Raising a lower bound with T1 and T2 operators, a few at a time: 6 electrons in 5 orbitals of nitrosomethane with its C–H6 bond stretched to 1.50 Å

Nitrosomethane (CH₃NO, SMILES CN=O), with its C–H6 bond stretched from 1.09 to 1.50 Å. Bond lengths in Å: C–N 1.44. We keep 6 electrons in 5 delocalized RHF/6-31G* orbitals, named by their main parts, and freeze the other 18. Filled in the mean field: 1 = σ(C–N) + sp(N), 2 = σ(C–N) − sp(N) + σ(C–H6), 3 = σ(C–N) − sp(N) − σ(C–H6). Empty: 4 = σ*(C–H6), 5 = σ*(C–N).

Let a_p and b_p remove an up and a down electron from orbital p, and E_pq = a_p†a_q + b_p†b_q. Then H = Σ h_pq E_pq + ½ Σ (pq|rs) (E_pq E_rs − δ_qr E_ps) is defined by these rounded integrals, with h_pq = h_qp and (pq|rs) = (qp|rs) = (rs|pq). Any others are set to zero. That can drop small repulsion integrals, apart from their mean field, which we add to h. With that and the rounding, this H is only a model of the active space. Energies are in millihartree.
h11 = −3499, h22 = −2743, h33 = −2400, h44 = −1886, h55 = −2315, h12 = −17, h13 = −111, h14 = −7, h15 = 217, h23 = −260, h24 = −142, h25 = −66, h34 = 272, h35 = 66, h45 = −98
(11|11) = 748, (11|22) = 506, (11|33) = 419, (11|44) = 360, (11|55) = 647, (22|22) = 488, (22|33) = 430, (22|44) = 390, (22|55) = 478, (33|33) = 431, (33|44) = 438, (33|55) = 422, (44|44) = 565, (44|55) = 407, (55|55) = 643
(12|12) = 77, (13|13) = 37, (14|14) = 12, (15|15) = 131, (23|23) = 168, (24|24) = 71, (25|25) = 37, (34|34) = 109, (35|35) = 46, (45|45) = 26
(11|12) = 5, (11|13) = 59, (11|14) = −9, (11|15) = −98, (11|23) = 118, (11|24) = 38, (11|25) = 28, (11|34) = −94, (11|35) = −20, (11|45) = 34, (22|12) = −14, (22|13) = −7, (22|14) = 15, (22|15) = −34, (22|23) = 69, (22|24) = 19, (22|25) = 6, (22|34) = −55, (22|35) = −25, (22|45) = 26, (33|12) = 6, (33|14) = 4, (33|15) = −11, (33|23) = −9, (33|34) = −6, (33|35) = −5, (33|45) = 3, (44|12) = 62, (44|13) = 15, (44|14) = 11, (44|15) = 53, (44|23) = −125, (44|24) = 28, (44|25) = 38, (44|34) = 30, (44|35) = 34, (44|45) = −11, (55|12) = 35, (55|13) = 61, (55|15) = −35, (55|23) = 63, (55|24) = 61, (55|25) = 24, (55|34) = −101, (55|35) = 4, (55|45) = 18
(12|13) = 37, (12|14) = 7, (12|15) = 42, (12|23) = −67, (12|24) = 33, (12|25) = 21, (12|34) = 5, (12|35) = 11, (12|45) = 8, (13|14) = −8, (13|15) = 4, (13|23) = −14, (13|24) = 17, (13|25) = 7, (13|34) = −10, (13|35) = 8, (14|15) = 14, (14|23) = −3, (14|24) = 14, (14|25) = 9, (14|34) = −7, (14|45) = 10, (15|23) = −69, (15|24) = 38, (15|25) = 31, (15|34) = −3, (15|35) = 51, (15|45) = −19, (23|24) = −24, (23|25) = −32, (23|34) = −53, (23|35) = −47, (23|45) = 23, (24|25) = 23, (24|34) = −66, (24|35) = 25, (25|35) = 21, (25|45) = 4, (34|35) = −9, (35|45) = −24

E₀ is the lowest energy of this finite-basis H for 6 electrons with total spin 0. ⟨H⟩ is linear in the moments γ_pq = ⟨E_pq⟩ and Γ(pq|rs) = ⟨E_pq E_rs⟩ − δ_qr γ_ps, the spin-free one- and two-electron reduced density matrices (RDMs). As H is real, we can take the state to be real, with γ_pq = γ_qp and Γ(pq|rs) = Γ(rs|pq) = Γ(qp|sr). Minimizing ⟨H⟩ over all values of the moments that meet a chosen set of necessary conditions is a semidefinite program, and gives a lower bound (the variational 2-RDM method, or bootstrap).

Our operators are the excitations E_pq, the triplet excitations M_pq = √6 b_p†a_q, the singlet pairs S_pq = b_q a_p + b_p a_q, the triplet pairs T_pq = √6 a_q a_p, the hole pairs S† and T†, and c_p = √2 a_p and c†. The square roots only clear fractions. Averaging a state over all directions of its spin leaves γ and Γ unchanged, so we always do so, for trial states too. Then γ and Γ determine the averages of our operators' products, through ⟨a_p†a_q⟩ = γ_pq/2, ⟨a_p†b_r†b_s a_q⟩ = [2Γ(pq|rs) + Γ(ps|rq)]/6 and ⟨a_p†a_r†a_s a_q⟩ = [Γ(pq|rs) − Γ(ps|rq)]/6, and the same with a and b exchanged.

The N-representability conditions that we impose are:
- Sum rules, two for the number of electrons and one for the total spin: Σ γ_pp = 6, Σ_r Γ(pq|rr) = 5γ_pq and Σ_r Γ(pr|rq) = −γ_pq.
- The square O†O has ⟨O†O⟩ ≥ 0 for every real combination O of the operators in a chosen basis, so that their moment matrix ⟨A†B⟩ is positive semidefinite. It has a block for each type of operator, and the constant 1 counts as type E. Complete blocks give the P (S, T), Q (S†, T†) and G (E, M) conditions.

For a cubic operator O, the three-body terms cancel in the anticommutator {O†, O} = O†O + OO†, which we take as its square. So ⟨{O†, O}⟩ ≥ 0 is one more condition on the same moments (Erdahl). Cubic operators in the basis get blocks of their own, with entries ⟨{A†, B}⟩. The blocks Ec and Ma hold the products E_pq c_r (spin 1/2) and M_pq a_r (spin 3/2), and if complete they give the T2 condition. Sc and Ta hold S_pq c_r (spin 1/2) and T_pq a_r (spin 3/2), and give T1. Not all are independent, as S_pq c_r + S_qr c_p + S_rp c_q = 0. As in the T2′ condition, block Ec can also take linear operators L′ and L″, through ⟨(O + L′)†(O + L′) + (O + L″)(O + L″)†⟩ ≥ 0. We still write this as ⟨{O†, O}⟩, counting L′ and L″ among O's terms and marking them, as in c1′ and c1″.

This H is small enough to diagonalize, so we do that first. To make a trial state, we take the main kets of the exact lowest state, and optimize and round their amplitudes. This trial state, which we don't normalize, gives an upper bound. In its kets, pq creates the singlet pair a_p†b_q† + a_q†b_p†, and pp creates a_p†b_p†.
ψ = 1000|11 22 33⟩ − 120|11 22 44⟩ − 70|11 23 44⟩ − 57|22 33 55⟩ − 56|11 33 44⟩ + 30|13 22 55⟩ − 29|11 22 55⟩ − 21|11 33 55⟩ + 18|12 33 55⟩ + 16|11 23 55⟩ − 15|11 33 45⟩ − 12|11 24 35⟩ − 12|15 24 33⟩ + 9|12 33 44⟩ + 8|11 22 45⟩ + 8|12 33 45⟩ − 8|22 33 45⟩ + 7|11 44 55⟩ + 7|22 44 55⟩ + 6|11 22 35⟩ − 6|13 22 44⟩ − 5|12 44 55⟩ + 5|23 44 55⟩ + 4|11 22 34⟩ + 4|11 23 45⟩ + 4|11 24 33⟩ − 4|13 44 55⟩ − 4|22 33 44⟩ + 4|33 44 55⟩ + 3|15 22 44⟩ + 2|11 24 55⟩ + 2|11 25 44⟩ + 2|14 23 55⟩ − |11 35 44⟩ + |12 35 44⟩ + |14 22 55⟩ − |15 22 34⟩ − |15 23 44⟩ − |15 33 44⟩ − |22 35 44⟩ + |24 33 55⟩
Its energy is U ≈ −10807.001, and its correlation energy, counted from its first ket, is 46. The orbitals hold 1.99, 1.98, 1.96, 0.06 and 0.02 electrons, each rounded separately. By the gap we mean U minus the lower bound, and by a gain or loss a rise or fall of the lower bound. We also use E₀ to judge our progress and decide when to stop.

We start with every linear and quadratic operator in the basis. The bound is then −10807.979.

At each step we look for single operators or small groups that would rule out the current minimizer, and shortlist them, mainly by cheap estimates that use ψ. We try each candidate by solving again, and keep the one that raises the bound most per operator. Those that we show or work through are picked afterwards: the winner, and a sample that favours large gains and violations. Choices are made before rounding, and ties or very near ties are broken arbitrarily. Gains, losses and computed bounds follow from the rounded gaps, so a very small gain or loss shows as zero. Moments, matrix entries, weights and other diagnostics are each rounded from unrounded values, so they can disagree in the last digits, or show as zero when small. Numbers are computed in floating point unless they are called proved. Proved bounds are rounded outwards, and the windows between them come from the printed numbers, as do percentages. By the minimizer we mean the optimal moments, taken near their analytic centre if they aren't unique.

The dual solution is a certificate: it writes ⟨H⟩ as the bound plus nonnegative terms, such as weighted squares. A term's slack is its value in ψ, so the slacks add up to the gap and show where the bound, or ψ, falls short. In a tight certificate, an operator's square can therefore have a large weight only if the operator nearly annihilates ψ. A certificate's split into squares isn't unique, so squares that we quote in different places can come from different splits.

Step 1. The gap is 0.978. We try 17 candidates, and show 4.
Slack in each block or other part of the certificate, leaving out any that rounds to zero: E 0.60, M 0.19, S 0.04, S† 0.07, T† 0.08.
Terms with most slack, taking at most one from each block: the square of E44 − 0.89 E23 − 0.75 E45 − 1.54 + … with weight 101 has 0.32; the square of M55 + 0.7 M21 + 0.52 M15 + 0.51 M22 + … with weight 40 has 0.12.
The off-diagonal moments that lower the minimizer's energy most, relative to ψ, are Γ(15|15) = −0.119 (−0.113 in ψ; coefficient 131 in ⟨H⟩, counting every term with this moment), Γ(35|35) = −0.069 (−0.057 in ψ; coefficient 46 in ⟨H⟩), Γ(11|15) = 0.0014 (−0.0009 in ψ; coefficient −196 in ⟨H⟩) and Γ(24|24) = −0.115 (−0.109 in ψ; coefficient 71 in ⟨H⟩).
Gains from some candidates: M42a5, M51a5, M52a4 and M53a5 → 0.004; M42a5, M51a5 and M53a5 → 0.001; M43a5, M51a5, M52a4, M52a5 and M53a4 → 0.133; S44c2, S44c3, S45c1, S45c2 and S55c2 → 0.058.
A larger group can help where its members can't. So when progress is slow, we may also add many of a block's operators at once, and repeatedly drop those that the certificate needs least. Of the groups along the way that are small enough for one step (never over 14) and keep over 15% of the gain that the pruning starts with, we take the one that gains most per operator. Blocks that are hardly violated or lack fewer than four operators are left out. A dash means that the operators added gain too little to be worth pruning, or that pruning left no such group. In block Ec the pruning starts from only 64 of the missing operators.
block | lowest eigenvalue if complete | missing operators | gain from all | group left by pruning | its gain | per operator
Ec | −0.0088 | 135 | 0.943 | E11c5, E22c4, E23c4, E31c5, E33c4, E35c2, E35c3, E43c3, E44c5, E45c4, E45c5, E54c5, c4′, c4″ | 0.089 | 0.0064
Ma | −0.0065 | 50 | 0.857 | M12a5, M13a4, M13a5, M21a4, M21a5, M22a4, M23a5, M31a5, M32a5, M33a4, M41a2, M42a3, M51a2 | 0.363 | 0.028
Sc | −0.0076 | 50 | 0.814 | S14c5, S24c5, S44c2, S44c3, S45c1, S55c3 | 0.194 | 0.032
We keep S14c5, S24c5, S44c2, S44c3, S45c1 and S55c3.

In tables, O combines the new operators, and perhaps some already in the basis, so that its square has a negative average at the minimizer.

Steps 2 and 3, showing only what we keep:
step | gap | add | O | ⟨{O†, O}⟩ | in ψ | gain
2 | 0.784 | S34c5, S45c2 | S44c3 + 0.9 S45c2 + 0.8 S45c1 − 0.6 S34c5 − 0.6 S44c2 − 0.2 S55c3 | −0.0038 | 0.0033 | 0.080
3 | 0.704 | S35c2, S55c1 | (no short one found with round coefficients and a sizeable violation) | – | – | 0.077

Step 4. The gap is 0.627. We try 44 candidates, and show 6.
Terms with most slack: the square of E34 + 0.81 E44 + 0.75 E15 − 1.84 + … with weight 109 has 0.10; the square of S44c3 + 0.87 S45c2 − 0.77 S14c5 + 0.62 S45c1 + … with weight 32 has 0.08; the square of M33 − 0.74 M13 + 0.74 M15 + 0.65 M34 + … with weight 18 has 0.039.
Gains from some candidates: S11c2 → 0.002; S12c4 → 0.003; S22c3 → 0.026; S24c3 → 0.006; S25c3 → 0.008; S35c1 → 0.017.
We again add many operators at once and prune them. In block Ec the pruning starts from only 64 of the missing operators.
block | lowest eigenvalue if complete | missing operators | gain from all | group left by pruning | its gain | per operator
Ec | −0.0057 | 135 | 0.592 | – | – | –
Ma | −0.0059 | 50 | 0.506 | M12a5, M13a4, M21a4, M21a5, M22a4, M31a4, M32a4, M33a4, M41a2, M41a3, M42a3, M51a2, M51a3 | 0.143 | 0.011
Sc | −0.0058 | 40 | 0.463 | S11c2, S22c1, S33c2 | 0.085 | 0.028
We keep S11c2, S22c1 and S33c2.

Steps 5 to 7, showing only what we keep:
step | gap | add | O | ⟨{O†, O}⟩ | in ψ | gain
5 | 0.542 | S33c5 | (no short one found with round coefficients and a sizeable violation) | – | – | 0.027
6 | 0.515 | S22c3 | S45c2 + 0.94 S44c2 + 0.1 S33c2 + 0.06 S22c3 − 0.024 S22c1 + 0.01 S11c2 | −0.0019 | 0.0021 | 0.024
7 | 0.491 | S24c3 | (no short one found with round coefficients and a sizeable violation) | – | – | 0.023

Step 8. The gap is 0.468. We try 37 candidates, and show 6.
Gains from some candidates: S13c4 → 0.006; S23c1 → 0.019; S33c4 → 0.016; S34c2 → 0.007; S44c1 and S45c3 → 0.020; S55c2 → 0.010.
We again add many operators at once and prune them. In block Ec the pruning starts from only 64 of the missing operators.
block | lowest eigenvalue if complete | missing operators | gain from all | group left by pruning | its gain | per operator
Ec | −0.0041 | 135 | 0.433 | – | – | –
Ma | −0.0042 | 50 | 0.347 | M11a5, M12a5, M13a4, M13a5, M21a4, M21a5, M22a4, M31a4, M32a4, M33a4, M41a2, M41a3, M42a3, M54a5 | 0.076 | 0.0054
Sc | −0.0040 | 34 | 0.304 | S33c1, S45c3, S55c2 | 0.061 | 0.020
We keep S33c1, S45c3 and S55c2.

Steps 9 and 10, showing only what we keep:
step | gap | add | O | ⟨{O†, O}⟩ | in ψ | gain
9 | 0.407 | S13c4 | (no short one found with round coefficients and a sizeable violation) | – | – | 0.022
10 | 0.385 | S23c1 | (no short one found with round coefficients and a sizeable violation) | – | – | 0.018

If a square averages to −v at the minimizer, forcing it up to zero should raise the bound by about kv²/2, where k is its stiffness. A new operator often gains more than that, since it allows other squares too. One extra solve gives the stiffness of every square: 1/k = gᵀ(∇²Φ)⁻¹g, where g is the gradient of that average with respect to the independent moments, and Φ = −μ Σ log det is the interior-point solver's barrier, summed over the blocks and scalar inequalities, at the central path's point with μ = gap/200.

Step 11. The gap is 0.367. We try 31 candidates, and show 6.
Slack by part: E 0.170, M 0.052, S 0.013, S† 0.038, T† 0.025, Sc 0.069.
Terms with most slack: the square of E15 + 0.73 E44 + 0.66 E34 − 1.77 + … with weight 176 has 0.08; the square of S14c5 + 0.73 S44c2 − 0.71 S44c3 − 0.5 S45c3 + … with weight 26 has 0.031; the square of M34 − 0.78 M24 + 0.46 M33 + 0.46 M55 + … with weight 25 has 0.024.
add | lowest eigenvector of the enlarged matrix | eigenvalue −v | eigenvector's square in ψ | k | kv²/2 | gain
S12c5 | 0.7 S45c1 + 0.5 S44c2 − 0.3 S24c5 − 0.1 S12c5 + … | −0.00027 | 0.00047 | 130000 | 0.005 | 0.008
S13c5, S44c1 | 0.6 S44c3 − 0.4 S44c1 + 0.3 S34c5 + 0.3 S24c5 + … | −0.0011 | 0.00085 | 25000 | 0.015 | 0.029
S15c2, S34c2 | 0.7 S44c2 + 0.3 S45c2 + 0.3 S15c2 + 0.3 S34c2 + … | −0.0014 | 0.0012 | 7900 | 0.008 | 0.022
S24c1 | 0.6 S45c1 + 0.5 S45c3 + 0.4 S55c1 + 0.03 S24c1 + … | −0.000049 | 0.00032 | 780000 | 0.001 | 0.003
S35c1 | 0.5 S14c5 − 0.5 S45c1 − 0.4 S44c3 + 0.4 S35c1 + … | −0.0010 | 0.00083 | 22000 | 0.011 | 0.023
S55c4 | 0.5 S45c3 − 0.5 S14c5 + 0.4 S34c5 − 0.003 S55c4 + … | −0.000040 | 0.00019 | 1800000 | 0.001 | 0.004
We keep S35c1. Since S35c1 takes an electron from the nearly empty σ*(C–N), and its adjoint puts an electron into the nearly full σ(C–N) + sp(N), both nearly annihilate ψ, and its square averages to only 0.011 there. The new certificate has S35c1 in the square of S14c5 − 0.65 S44c3 − 0.64 S45c1 + 0.26 S35c1 + …, with weight 27, and its cross terms with S35c1 supply −14 of the coefficient −16 of Γ(13|41) in ⟨H⟩.

Step 12. The gap is 0.344. We try 29 candidates, and show 7.
add | eigenvector | −v | in ψ | k | kv²/2 | gain
S11c3 | 0.6 S55c1 − 0.5 S45c1 − 0.4 S45c3 − 0.024 S11c3 + … | −0.00043 | 0.00029 | 72000 | 0.007 | 0.008
S12c4 | 0.5 S55c1 − 0.4 S44c3 + 0.4 S14c5 − 0.06 S12c4 + … | −0.000047 | 0.00032 | 550000 | 0.001 | 0.002
S12c5 | 0.7 S45c1 − 0.4 S14c5 + 0.3 S44c3 − 0.1 S12c5 + … | −0.00014 | 0.00047 | 260000 | 0.003 | 0.005
S22c4 | 0.6 S45c3 − 0.5 S45c2 + 0.3 S55c1 + 0.07 S22c4 + … | −0.00018 | 0.00023 | 250000 | 0.004 | 0.014
S22c4, S34c2 | 0.5 S34c2 + 0.5 S44c2 − 0.4 S24c5 + 0.3 S34c5 + … | −0.00082 | 0.00050 | 21000 | 0.007 | 0.026
S34c2 | 0.5 S45c2 − 0.5 S45c3 + 0.5 S44c2 + 0.2 S34c2 + … | −0.00042 | 0.00046 | 46000 | 0.004 | 0.014
S44c1 | 0.7 S44c3 − 0.5 S44c1 + 0.3 S34c5 + 0.3 S45c1 + … | −0.00078 | 0.00051 | 31000 | 0.009 | 0.016
We keep S44c1, which takes three electrons from σ(C–N) + sp(N) and σ*(C–H6). To see why S44c1 and S33c1 go together, note that S44c1|11 22 44⟩ = S33c1|11 22 33⟩. These kets have amplitudes −120 and 1000 in ψ, so they cancel in S44c1 + 0.12 S33c1. Its square averages to 0.14 in ψ, against 0.25 for S44c1 alone. The new certificate has S44c1 in the square of S44c3 + 0.97 S34c5 + 0.81 S45c3 − 0.7 S44c1 + …, with weight 14.

Step 13. The gap is 0.328. We try 29 candidates, and show 10.
add | eigenvector | −v | in ψ | k | kv²/2 | gain
S12c4 | 0.5 S14c5 + 0.4 S55c1 − 0.4 S44c3 − 0.06 S12c4 + … | −0.000048 | 0.00033 | 680000 | 0.001 | 0.002
S13c2 | 0.6 S45c3 + 0.4 S44c3 − 0.3 S55c1 − 0.03 S13c2 + … | −0.00034 | 0.00041 | 110000 | 0.006 | 0.013
S14c2 | 0.5 S24c5 + 0.4 S14c5 − 0.3 S44c1 − 0.04 S14c2 + … | −0.000089 | 0.00033 | 520000 | 0.002 | 0.004
S14c3, S22c4, S34c2 | 0.6 S34c2 + 0.5 S44c2 + 0.4 S45c2 − 0.3 S24c5 + … | −0.0010 | 0.00045 | 14000 | 0.007 | 0.030
S22c4 | 0.6 S45c2 − 0.5 S45c3 + 0.4 S44c3 − 0.08 S22c4 + … | −0.00027 | 0.00032 | 130000 | 0.005 | 0.016
S23c4 | 0.5 S45c2 − 0.4 S45c3 + 0.4 S44c2 − 0.2 S23c4 + … | −0.00049 | 0.00041 | 54000 | 0.006 | 0.017
S23c5 | 0.7 S44c3 + 0.5 S34c5 − 0.3 S45c3 + 0.1 S23c5 + … | −0.00016 | 0.00031 | 130000 | 0.002 | 0.004
S25c3 | 0.7 S44c3 + 0.5 S34c5 − 0.3 S45c3 − 0.1 S25c3 + … | −0.00017 | 0.00031 | 120000 | 0.002 | 0.004
S33c4 | 0.6 S44c3 + 0.5 S45c2 − 0.4 S45c3 − 0.2 S33c4 + … | −0.00034 | 0.00041 | 97000 | 0.006 | 0.014
S34c2 | 0.6 S45c2 − 0.4 S45c3 + 0.4 S44c2 + 0.3 S34c2 + … | −0.00056 | 0.00055 | 34000 | 0.005 | 0.017
We keep S23c4. Since S23c4 takes an electron from the nearly empty σ*(C–H6), and its adjoint puts an electron into the nearly full orbital 2, both nearly annihilate ψ, and its square averages to only 0.044 there. The new certificate has S23c4 in the square of S45c3 − 0.73 S45c2 + 0.68 S55c1 + 0.37 S55c2 + 0.15 S23c4 + …, with weight 40, and its cross terms with S23c4 supply −9.0 of the coefficient −48 of Γ(35|45) in ⟨H⟩.

Step 14. The gap is 0.311. We try 27 candidates, and show 9.
add | eigenvector | −v | in ψ | k | kv²/2 | gain
S11c3 | 0.7 S55c1 − 0.4 S45c1 − 0.4 S45c3 − 0.03 S11c3 + … | −0.00051 | 0.00025 | 88000 | 0.011 | 0.016
S12c3 | 0.5 S45c3 + 0.4 S44c3 − 0.4 S55c1 + 0.03 S12c3 + … | −0.00035 | 0.00043 | 110000 | 0.007 | 0.012
S12c4 | 0.5 S45c1 + 0.4 S55c1 + 0.4 S44c2 − 0.05 S12c4 + … | −0.000039 | 0.00022 | 930000 | 0.001 | 0.003
S13c2 | 0.5 S45c3 + 0.4 S44c3 − 0.4 S55c1 − 0.03 S13c2 + … | −0.00035 | 0.00043 | 110000 | 0.007 | 0.012
S13c5, S24c1, S34c1 | 0.4 S24c5 + 0.4 S34c5 + 0.4 S14c5 − 0.3 S44c1 + … | −0.00076 | 0.00049 | 27000 | 0.008 | 0.023
S15c2 | 0.5 S14c5 + 0.5 S34c5 + 0.3 S44c2 + 0.1 S15c2 + … | −0.000059 | 0.00038 | 220000 | <0.001 | 0.002
S22c4 | 0.5 S44c2 − 0.5 S23c4 − 0.4 S24c5 + 0.2 S22c4 + … | −0.00043 | 0.00038 | 49000 | 0.005 | 0.010
S33c4 | 0.6 S44c3 − 0.6 S44c2 + 0.3 S23c4 − 0.2 S33c4 + … | −0.00042 | 0.00029 | 75000 | 0.007 | 0.014
S44c5 | 0.7 S44c3 + 0.5 S34c5 − 0.4 S44c1 + 0.006 S44c5 + … | −0.000040 | 0.00023 | 690000 | 0.001 | 0.002
We keep S11c3.

Step 15. The gap is 0.295. We try 23 candidates, and show 6.
add | eigenvector | −v | in ψ | k | kv²/2 | gain
S12c3 | 0.6 S45c3 − 0.4 S55c1 + 0.3 S44c3 + 0.03 S12c3 + … | −0.00019 | 0.00036 | 140000 | 0.003 | 0.006
S13c2 | 0.6 S45c3 − 0.4 S55c1 + 0.3 S44c3 − 0.03 S13c2 + … | −0.00019 | 0.00036 | 140000 | 0.003 | 0.006
S13c5, S14c3, S24c1 | 0.4 S24c5 + 0.3 S14c5 + 0.3 S24c3 + 0.3 S34c5 + … | −0.00079 | 0.00036 | 28000 | 0.009 | 0.022
S22c4 | 0.5 S44c2 − 0.5 S23c4 − 0.4 S24c5 + 0.2 S22c4 + … | −0.00056 | 0.00037 | 42000 | 0.007 | 0.011
S33c4 | 0.7 S44c2 − 0.5 S44c3 − 0.3 S23c4 + 0.2 S33c4 + … | −0.00037 | 0.00020 | 90000 | 0.006 | 0.014
S44c5 | 0.5 S44c3 + 0.4 S24c5 − 0.4 S44c1 + 0.005 S44c5 + … | −0.000034 | 0.00016 | 760000 | <0.001 | 0.002
We keep S33c4.

Step 16. The gap is 0.281. We try 25 candidates, and show 6.
add | eigenvector | −v | in ψ | k | kv²/2 | gain
S13c5 | 0.4 S34c5 + 0.4 S44c3 + 0.3 S24c5 − 0.3 S13c5 + … | −0.00032 | 0.00042 | 53000 | 0.003 | 0.007
S22c4 | 0.6 S44c2 − 0.5 S23c4 − 0.4 S44c3 + 0.2 S22c4 + … | −0.00042 | 0.00033 | 66000 | 0.006 | 0.012
S23c5 | 0.6 S44c3 + 0.6 S34c5 − 0.3 S44c1 + 0.07 S23c5 + … | −0.000049 | 0.00023 | 400000 | <0.001 | 0.002
S25c1 | 0.7 S45c1 − 0.5 S14c5 + 0.3 S44c3 + 0.2 S25c1 + … | −0.00020 | 0.00042 | 120000 | 0.002 | 0.007
S25c1, S25c3 | 0.5 S45c1 − 0.5 S14c5 + 0.4 S45c3 + 0.3 S25c1 + … | −0.00040 | 0.00059 | 25000 | 0.002 | 0.009
S55c4 | 0.7 S34c5 − 0.3 S24c5 + 0.3 S55c1 − 0.005 S55c4 + … | −0.00012 | 0.00021 | 840000 | 0.006 | 0.011
We keep S22c4.

Step 17. The gap is 0.269. We try 24 candidates, and show 6.
Slack by part: E 0.096, M 0.031, S† 0.037, T† 0.018, Sc 0.087.
Terms with most slack: the square of E15 + 0.48 E35 + 0.38 E24 − 0.49 + … with weight 325 has 0.06; the square of S34c5 − 0.78 S24c5 − 0.49 S14c5 + 0.48 S45c3 + … with weight 71 has 0.030.
add | eigenvector | −v | in ψ | k | kv²/2 | gain
S12c3 | 0.6 S45c3 + 0.3 S44c2 − 0.3 S23c4 + 0.03 S12c3 + … | −0.00030 | 0.00033 | 110000 | 0.005 | 0.009
S13c2 | 0.6 S45c3 + 0.3 S44c2 − 0.3 S23c4 − 0.03 S13c2 + … | −0.00030 | 0.00033 | 110000 | 0.005 | 0.009
S13c5, S25c1 | 0.4 S45c1 − 0.4 S14c5 − 0.4 S34c5 − 0.3 S24c5 + … | −0.00040 | 0.00040 | 71000 | 0.006 | 0.014
S14c2 | 0.6 S24c5 + 0.4 S45c3 + 0.4 S45c1 − 0.05 S14c2 + … | −0.000060 | 0.00017 | 530000 | 0.001 | 0.003
S24c1 | 0.5 S24c5 + 0.5 S45c1 + 0.4 S45c3 + 0.05 S24c1 + … | −0.00010 | 0.00024 | 610000 | 0.003 | 0.006
S55c4 | 0.7 S34c5 − 0.3 S45c2 + 0.3 S55c1 − 0.007 S55c4 + … | −0.00019 | 0.00031 | 490000 | 0.009 | 0.018
We keep S55c4, which takes three electrons from σ*(C–H6) and σ*(C–N).

Step 18. The gap is 0.251. We try 23 candidates, and show 6.
add | eigenvector | −v | in ψ | k | kv²/2 | gain
S11c5, S13c5, S15c2 | 0.4 S13c5 − 0.4 S14c5 + 0.3 S45c3 − 0.3 S15c2 + … | −0.00058 | 0.00026 | 27000 | 0.005 | 0.015
S12c3 | 0.6 S45c3 − 0.3 S55c2 − 0.3 S44c1 + 0.03 S12c3 + … | −0.00040 | 0.00020 | 92000 | 0.007 | 0.013
S13c2 | 0.6 S45c3 − 0.3 S55c2 − 0.3 S44c1 − 0.03 S13c2 + … | −0.00040 | 0.00020 | 92000 | 0.007 | 0.013
S14c2, S14c3 | 0.4 S24c5 + 0.4 S14c3 + 0.4 S45c3 − 0.4 S44c2 + … | −0.00047 | 0.00030 | 37000 | 0.004 | 0.010
S34c1 | 0.6 S44c2 + 0.5 S45c1 − 0.3 S23c4 + 0.05 S34c1 + … | −0.000042 | 0.00010 | 1700000 | 0.001 | 0.003
S44c5 | 0.6 S44c3 − 0.4 S44c2 + 0.3 S34c5 + 0.016 S44c5 + … | −0.00020 | 0.00021 | 170000 | 0.003 | 0.006
We keep S12c3.

Step 19. The gap is 0.238. We try 22 candidates, and show 9.
add | eigenvector | −v | in ψ | k | kv²/2 | gain
S13c5 | 0.4 S34c5 − 0.3 S45c1 + 0.3 S14c5 − 0.2 S13c5 + … | −0.00015 | 0.00028 | 120000 | 0.001 | 0.004
S13c5, S22c5, S25c1 | 0.4 S24c5 + 0.4 S14c5 − 0.3 S45c1 − 0.3 S45c2 + … | −0.00062 | 0.00031 | 75000 | 0.014 | 0.028
S13c5, S25c1 | 0.5 S14c5 − 0.5 S45c1 − 0.3 S55c1 + 0.3 S24c5 + … | −0.00037 | 0.00033 | 110000 | 0.008 | 0.015
S14c2, S14c3 | 0.4 S14c3 + 0.4 S45c3 + 0.3 S24c5 + 0.3 S44c3 + … | −0.00047 | 0.00022 | 38000 | 0.004 | 0.016
S15c3, S22c5, S25c1 | 0.4 S24c5 + 0.4 S14c5 + 0.3 S35c1 − 0.3 S45c1 + … | −0.00056 | 0.00025 | 99000 | 0.016 | 0.028
S22c5 | 0.6 S24c5 − 0.4 S44c2 − 0.3 S34c5 + 0.06 S22c5 + … | −0.00011 | 0.00018 | 580000 | 0.004 | 0.007
S23c5, S44c5 | 0.5 S44c3 + 0.4 S23c4 − 0.4 S44c2 + 0.3 S24c5 + … | −0.00027 | 0.00017 | 240000 | 0.009 | 0.016
S25c1 | 0.6 S45c1 − 0.5 S14c5 + 0.3 S55c1 + 0.2 S25c1 + … | −0.00020 | 0.00035 | 180000 | 0.004 | 0.008
S34c1 | 0.6 S45c1 + 0.5 S55c2 + 0.4 S44c2 + 0.07 S34c1 + … | −0.000066 | 0.00012 | 630000 | 0.001 | 0.004
We keep S13c5, S22c5 and S25c1.

Step 20. The gap is 0.210. We try 22 candidates, and show 9.
add | eigenvector | −v | in ψ | k | kv²/2 | gain
S11c4 | 0.5 S55c1 − 0.4 S44c2 + 0.4 S34c5 + 0.022 S11c4 + … | −0.000080 | 0.00020 | 1100000 | 0.004 | 0.006
S11c4, S12c4, S44c5 | 0.5 S13c4 + 0.4 S33c4 − 0.3 S12c4 − 0.3 S13c5 + … | −0.00054 | 0.00011 | 51000 | 0.007 | 0.022
S11c4, S14c2, S14c3 | 0.5 S44c3 + 0.4 S14c3 − 0.4 S44c2 + 0.3 S24c3 + … | −0.00050 | 0.00013 | 25000 | 0.003 | 0.020
S11c5 | 0.5 S14c5 − 0.5 S45c1 − 0.4 S13c5 − 0.2 S11c5 + … | −0.00021 | 0.00026 | 53000 | 0.001 | 0.005
S12c4, S44c5 | 0.5 S13c4 + 0.4 S33c4 − 0.4 S13c5 − 0.3 S44c3 + … | −0.00045 | 0.00022 | 52000 | 0.005 | 0.012
S14c2, S14c3 | 0.5 S44c3 + 0.4 S14c3 − 0.3 S44c2 + 0.3 S45c3 + … | −0.00044 | 0.00015 | 25000 | 0.002 | 0.011
S14c3 | 0.4 S44c2 + 0.4 S45c1 + 0.4 S14c5 − 0.06 S14c3 + … | −0.000052 | 0.000094 | 1500000 | 0.002 | 0.005
S24c1 | 0.5 S45c1 + 0.5 S24c5 + 0.4 S45c3 + 0.04 S24c1 + … | −0.000057 | 0.000088 | 1500000 | 0.002 | 0.006
S34c1 | 0.4 S44c2 + 0.4 S45c1 + 0.4 S14c5 + 0.06 S34c1 + … | −0.000053 | 0.000095 | 1400000 | 0.002 | 0.005
We keep S11c4, S12c4 and S44c5.

Step 21. The gap is 0.188. We try 11 candidates, and show 9.
Slack by part: E 0.070, M 0.015, S† 0.029, T† 0.008, Sc 0.066.
add | eigenvector | −v | in ψ | k | kv²/2 | gain
S11c5 | 0.5 S55c2 + 0.4 S13c5 + 0.3 S55c3 + 0.1 S11c5 + … | −0.000090 | 0.00017 | 350000 | 0.001 | 0.002
S12c5 | 0.4 S45c1 − 0.4 S55c1 + 0.3 S44c2 − 0.2 S12c5 + … | −0.00010 | 0.00012 | 390000 | 0.002 | 0.004
S14c2 | 0.4 S55c2 + 0.3 S45c3 − 0.3 S13c4 − 0.06 S14c2 + … | −0.00011 | 0.00011 | 570000 | 0.003 | 0.006
S14c2, S14c3 | 0.5 S45c3 + 0.4 S14c3 + 0.3 S24c5 + 0.3 S24c3 + … | −0.00027 | 0.000078 | 100000 | 0.004 | 0.013
S14c3 | 0.4 S23c4 − 0.4 S55c2 + 0.3 S13c4 + 0.08 S14c3 + … | −0.00010 | 0.00011 | 820000 | 0.004 | 0.006
S15c2 | 0.4 S45c1 − 0.4 S55c1 + 0.3 S44c2 + 0.2 S15c2 + … | −0.00010 | 0.00012 | 370000 | 0.002 | 0.004
S23c5 | 0.5 S45c3 + 0.4 S24c5 − 0.3 S13c5 − 0.3 S23c5 + … | −0.00024 | 0.00018 | 150000 | 0.004 | 0.006
S24c1 | 0.4 S55c2 + 0.3 S45c3 − 0.3 S23c4 + 0.05 S24c1 + … | −0.00011 | 0.00010 | 610000 | 0.004 | 0.006
S25c3 | 0.5 S45c3 + 0.4 S24c5 + 0.3 S25c1 + 0.3 S25c3 + … | −0.00025 | 0.00019 | 130000 | 0.004 | 0.006
We keep S14c2 and S14c3.

Step 22. The gap is 0.175. We try 5 candidates.
Terms with most slack: the square of E15 + 0.44 E35 + 0.36 E24 + 0.33 E25 + … with weight 317 has 0.053; the square of S55c1 − 0.81 S14c5 + 0.63 S23c4 + 0.62 S45c3 + … with weight 39 has 0.019; the square of S23† + 0.47 S13† + 0.36 S12† − 0.35 S25† + … with weight 100 has 0.013.
add | eigenvector | −v | in ψ | k | kv²/2 | gain
S11c5 | 0.4 S55c2 + 0.4 S13c5 + 0.3 S14c3 + 0.2 S11c5 + … | −0.000070 | 0.00012 | 440000 | 0.001 | 0.003
S12c5 | 0.5 S55c1 − 0.3 S55c2 − 0.3 S45c2 + 0.2 S12c5 + … | −0.000066 | 0.00012 | 350000 | 0.001 | 0.002
S15c2 | 0.5 S55c1 − 0.3 S55c2 − 0.3 S45c2 − 0.2 S15c2 + … | −0.000066 | 0.00012 | 370000 | 0.001 | 0.002
S23c5 | 0.4 S45c3 + 0.4 S45c1 + 0.3 S25c1 − 0.3 S23c5 + … | −0.00012 | 0.00018 | 220000 | 0.002 | 0.005
S25c3 | 0.4 S45c3 + 0.4 S45c1 + 0.3 S25c1 + 0.3 S25c3 + … | −0.00013 | 0.00020 | 180000 | 0.002 | 0.005
We keep S23c5.

Step 23. The gap is 0.170. We try 3 candidates.
add | eigenvector | −v | in ψ | k | kv²/2 | gain
S11c5 | 0.4 S24c3 + 0.4 S14c3 + 0.4 S55c2 + 0.2 S11c5 + … | −0.000075 | 0.00010 | 400000 | 0.001 | 0.003
S12c5 | 0.5 S14c5 − 0.4 S45c1 + 0.3 S55c1 + 0.3 S12c5 + … | −0.000093 | 0.00015 | 220000 | 0.001 | 0.002
S15c2 | 0.4 S14c5 − 0.4 S45c1 + 0.3 S55c1 − 0.2 S15c2 + … | −0.000086 | 0.00013 | 280000 | 0.001 | 0.002
We keep S11c5, which takes three electrons from σ(C–N) + sp(N) and σ*(C–N).

Step 24. The gap is 0.167. We try 2 candidates.
Gains from some candidates: S12c5 → 0.003; S15c2 → 0.003.
We keep S12c5.

At step 22 we also tried adding many operators at once and pruning them, but got no better small group. With 40 operators added, the bound is −10807.165 and the gap is 0.164. We stop here, because we find no single operator or small group that rules out the minimizer. Adding many operators at once and pruning them gives no useful small group either.

To judge what completing one block would gain, we can add up kv²/2 over the negative eigenvectors that it would have at the last minimizer:
block | lowest eigenvalue | Σ kv²/2 | gain
Ec | −0.0011 | 0.21 | 0.129
Ma | −0.00049 | 0.066 | 0.058
Sc | 0 | 0 | 0.000
Ta | 0 | 0 | 0.000
Completing every cubic block would leave a gap of 0.035.

To see which of the first 18 choices still matter, we take each out of the final basis in turn:
operators | gain when added | loss if removed now
S14c5, S24c5, S44c2, S44c3, S45c1, S55c3 | 0.194 | 0.174
S34c5, S45c2 | 0.080 | 0.055
S35c2, S55c1 | 0.077 | 0.029
S11c2, S22c1, S33c2 | 0.085 | 0.059
S33c5 | 0.027 | 0.007
S22c3 | 0.024 | 0.033
S24c3 | 0.023 | 0.013
S33c1, S45c3, S55c2 | 0.061 | 0.062
S13c4 | 0.022 | 0.008
S23c1 | 0.018 | 0.018
S35c1 | 0.023 | 0.007
S44c1 | 0.016 | 0.031
S23c4 | 0.017 | 0.014
S11c3 | 0.016 | 0.015
S33c4 | 0.014 | 0.020
S22c4 | 0.012 | 0.008
S55c4 | 0.018 | 0.013
S12c3 | 0.013 | 0.011

The sum-of-squares certificate for the conditions that we chose, rounded to rational numbers and verified in exact arithmetic, proves E₀ ≥ −10807.166. These are some of its main squares:
weight | operator | slack
100 | S34c5 − 0.61 S45c2 − 0.58 S24c5 + 0.48 S45c3 + … | 0.011
68 | S45c1 + 0.54 S45c3 + 0.35 S55c2 + 0.32 S24c5 + … | 0.010
52 | S55c1 − 0.41 S44c2 − 0.41 S14c5 + 0.34 S23c4 + … | 0.014
39 | S14c5 + 0.85 S24c5 + 0.59 S45c3 − 0.33 S44c3 + … | 0.009
33 | S24c3 + 0.91 S23c4 + 0.61 S14c3 + 0.44 S25c1 + … | 0.005
28 | S44c3 − 0.88 S44c2 + 0.4 S24c5 − 0.39 S44c1 + … | 0.003

With the trial state, we have proved −10807.166 ≤ E₀ ≤ −10807.001, a window of 0.165, or 0.36% of ψ's correlation energy. Our earlier diagonalization gave E₀ ≈ −10807.034, so the lower bound is off by 0.132 and the upper by 0.033.